Partition function of an Ising spin glass on a random graph

Spins σ = ±1 on sites a to h have H = −ΣJσσ′ over 16 bonds.
J = 1: ab, ae, bc, ce, ch
J = −1: ah, cg, dh, eh, gh
J = 3: bf, df, ef
J = −3: ag, bh, eg
Bound ln Z at kT = 3.

Bounds are rounded outwards (lower ones down, upper ones up), and the gaps between them come from the printed numbers.

As a trial state, keep only the tree ag, bf, bh, ce, df, ef, eg. Correlations multiply along it, with t₁ = tanh(1/3) = 0.3215 and t₃ = tanh(1) = 0.7616, so the other bonds' J⟨σσ⟩ are: ab via gef, t₃⁴; ae via g, t₃²; ah via gefb, t₃⁵; bc via fe, t₁t₃²; cg via e, t₁t₃; ch via efb, −t₁t₃³; dh via fb, t₃³; eh via fb, t₃³; gh via efb, −t₃⁴. Gibbs–Bogoliubov adds (t₁t₃ + t₃² + t₁t₃² + 2t₃³ − t₁t₃³ + t₃⁵)/T to 8 ln 2 + 6 ln cosh(1) + ln cosh(1/3), so ln Z ≥ 8.872. Retuning the tree's correlations gives 9.161, with ce moving most, to 0.59.

If a random tree contains each bond with probability ρ, then H is the mean of tree models with couplings J/ρ, and convexity bounds ln Z from above. With the three trees
ae, ag, ah, bf, bh, ch, dh
ab, bf, ce, cg, df, ef, eh
ag, bc, bh, df, ef, eg, gh
equally likely, ln Z ≤ 8 ln 2 + (10/3) ln cosh(1) + (10/3) ln cosh(3/2) + (1/3) ln cosh(3) ≤ 10.613. Weighting all spanning trees by Π|J| makes ρ = |J| times the effective resistance: it runs from 14/59 on eh to about 0.80 on df. The unrounded values give 10.573.

Any n sites can hold Σρ ≤ n − 1, and within that limit the best ρ evens out |J|/ρ. The densest part is the whole graph, with Σ|J| = 28 for seven tree bonds. So ln Z ≤ 8 ln 2 + 7 ln cosh(4/3) ≤ 10.497, whatever the signs.

Splitting Z by the relative signs of some spins merges them into one, which feels the sum of their fields. Each line bounds one branch's ln Z with its own best ρ, after any constant ΣJσσ′/T among the merged spins.
c = h: field −a − 2b − d − 2g; 1/3 + 7 ln 2 + 6 ln cosh(23/18) ≤ 9.1419
c = −h: field a + 4b + d + 2e; −1/3 + 7 ln 2 + 5 ln cosh(7/5) + ln cosh(4/3) ≤ 9.0555
c = h = a: field −b − d + e − 5g; 6 ln 2 + ln cosh(5/3) + ln cosh(4/3) + 3 ln cosh(11/9) ≤ 7.712
c = h = −a: field −3b − d − e + g; 2/3 + 6 ln 2 + 5 ln cosh(6/5) ≤ 7.794
c = −h = a: field 5b + d + 3e − 3g; 6 ln 2 + 4 ln cosh(5/3) + ln cosh(4/3) ≤ 8.901
c = −h = −a: field 3b + d + e + 3g; −2/3 + 6 ln 2 + 5 ln cosh(4/3) ≤ 7.030
c = h = a = f: field 2b + 2d + 4e − 5g; 5 ln 2 + 2 ln cosh(2) + 2 ln cosh(2/3) ≤ 6.5308
c = h = a = −f: field −4b − 4d − 2e − 5g; 5 ln 2 + 2 ln cosh(5/3) + 2 ln cosh(4/3) ≤ 6.8977
c = h = −a = f: field 2d + 2e + g; 2/3 + 5 ln 2 + 2 ln cosh(1) + ln cosh(2/3) ≤ 5.2075
c = h = −a = −f: field −6b − 4d − 4e + g; 2/3 + 5 ln 2 + ln cosh(2) + 3 ln cosh(4/3) ≤ 7.5795
c = −h = a = f: field 8b + 4d + 6e − 3g; 5 ln 2 + ln cosh(8/3) + 2 ln cosh(2) + ln cosh(4/3) ≤ 8.8015
c = −h = a = −f: field 2b − 2d − 3g; 5 ln 2 + 2 ln cosh(1) + 2 ln cosh(2/3) ≤ 4.7483
c = −h = −a = f: field 6b + 4d + 4e + 3g; −2/3 + 5 ln 2 + ln cosh(2) + 2 ln cosh(5/3) + ln cosh(4/3) ≤ 6.8486
c = −h = −a = −f: field −2d − 2e + 3g; −2/3 + 5 ln 2 + 2 ln cosh(4/3) + ln cosh(2/3) ≤ 4.4213
The table sums Z over these branches and those of further splits, giving each its own retuned tree for the lower bound. The spins are picked greedily for the upper bound, in an untimed search. Gaps are relative to ln Z − 8 ln 2, which by enumeration is 3.682.
spins merged | ln Z ≥ | ln Z ≤ | gap | time
ch | 9.171 | 9.793 | 17% | 0.06 s
cha | 9.196 | 9.483 | 7.8% | 0.1 s
chaf | 9.218 | 9.359 | 3.8% | 0.2 s
chafe | 9.226 | 9.227 | 0.027% | 0.02 s

Of nine rings of 3 bonds, agh, bch, ceh and egh are frustrated; of 21 rings of 4 bonds, 9 are frustrated. Enumeration gives the levels −24 (×2), −20 (×2), −16 (×4), −14 (×2), … and ln Z = 9.227. Bethe's choice ρ = 1 gives 8.693, which the bounds already show to be too low. At other temperatures, without branching, ln Z is bounded as follows.
T | tree ≥ | exact | reweighted ≤
12 | 5.74 | 5.77 | 5.93
6 | 6.39 | 6.48 | 7.00
3/2 | 16.77 | 16.77 | 19.40
3/4 | 32.69 | 32.70 | 38.03